Anticommutation bounds for the Kitaev–Heisenberg model on an 8-site fragment of the triangular lattice

With Pauli matrices X, Y, Z on 8 sites, H is the sum of
−5XᵢXⱼ − YᵢYⱼ − ZᵢZⱼ on i–j = 2–3, 4–5, 6–8
−XᵢXⱼ − 5YᵢYⱼ − ZᵢZⱼ on i–j = 1–2, 3–5, 6–7
−XᵢXⱼ − YᵢYⱼ − 5ZᵢZⱼ on i–j = 1–3, 5–6, 7–8
Bound its lowest eigenvalue E₀.

Bounds, including those on the stars' eigenvalues, are rounded outwards (lower ones down, upper ones up). Percentages come from the printed bounds.

The 27 terms alone give E₀ ≥ −9×5 − 18×1 = −63. If strings P anticommute in pairs, (Σ cP)² = Σ c². Split H into such groups, and add up their minima:
  −5X₂X₃ − 5Y₁Y₂ − 5Z₁Z₃ ≥ −√75
  −Y₂Y₃ − Z₁Z₂ − X₁X₃ ≥ −√3
  −Z₂Z₃ − X₁X₂ − Y₁Y₃ ≥ −√3
  −5X₄X₅ − 5Y₃Y₅ − 5Z₅Z₆ ≥ −√75
  −Y₄Y₅ − Z₃Z₅ − X₅X₆ ≥ −√3
  −Z₄Z₅ − X₃X₅ − Y₅Y₆ ≥ −√3
  −5X₆X₈ − 5Y₆Y₇ − 5Z₇Z₈ ≥ −√75
  −Y₆Y₈ − Z₆Z₇ − X₇X₈ ≥ −√3
  −Z₆Z₈ − X₆X₇ − Y₇Y₈ ≥ −√3
So E₀ ≥ −3×√75 − 6×√3 ≥ −36.374.

Or split H into stars, each with half of each of one site's bonds. Their lowest eigenvalues are at least −3.773 for {1,2,7,8}, −4.775 for {3,5,6} and −2.501 for {4}, so E₀ ≥ −31.918.

From above, take a stabilizer state with X₂X₃ = X₄X₅ = X₆X₈ = X₁X₂ = X₃X₅ = X₆X₇ = X₅X₆ = +1. Then X₁X₃ = X₂X₃·X₁X₂ = +1 and X₇X₈ = X₆X₈·X₆X₇ = +1. The other 18 terms average 0, as each anticommutes with one of these (Y₂Y₃ with X₁X₂, Z₂Z₃ with X₁X₂, Y₄Y₅ with X₃X₅, Z₄Z₅ with X₃X₅, Y₆Y₈ with X₆X₇, Z₆Z₈ with X₆X₇, Y₁Y₂ with X₂X₃, Z₁Z₂ with X₂X₃, …). So E₀ ≤ −3×5 − 6×1 = −21.

Diagonalization certifies −26.83742 ≤ E₀ ≤ −26.83741. Relative to that upper bound, the groups are 36% off, the stars 19% and the stabilizer state 22%. A moment bound minimizes ⟨H⟩ requiring only ⟨O†O⟩ ≥ 0, for O in the span of 1 and:
  the 24 single Paulis (84 moments after symmetry): no gain over −63
  the 27 terms, knowing only which anticommute (Lovász): E₀ ≥ −36.374, 36% off
  the terms, with their true products (255 moments): E₀ ≥ −27.713, 3.3% off
  + all strings on a site or bond (567 moments, 0.2 s): E₀ ≥ −27.634, 3.0% off
  + products of touching terms (1314 moments, 1 s): E₀ ≥ −26.866, 0.11% off
  + products of any two terms (2970 moments, 26 s): E₀ ≥ −26.8375, <0.001% off

Uncertified means of each type of term:
term | Lovász | last relaxation | a ground state
XX on 2–3, 4–5, 6–8 | 0.577 | 0.451 | 0.451
YY on 2–3, 4–5, 6–8 | 0.577 | 0.247 | 0.247
ZZ on 2–3, 4–5, 6–8 | 0.577 | 0.247 | 0.247
XX on 1–2, 3–5, 6–7 | 0.577 | −0.183 | −0.183
YY on 1–2, 3–5, 6–7 | 0.577 | 0.581 | 0.581
ZZ on 1–2, 3–5, 6–7 | 0.577 | 0.378 | 0.378
XX on 1–3, 5–6, 7–8 | 0.577 | −0.183 | −0.183
YY on 1–3, 5–6, 7–8 | 0.577 | 0.378 | 0.378
ZZ on 1–3, 5–6, 7–8 | 0.577 | 0.581 | 0.581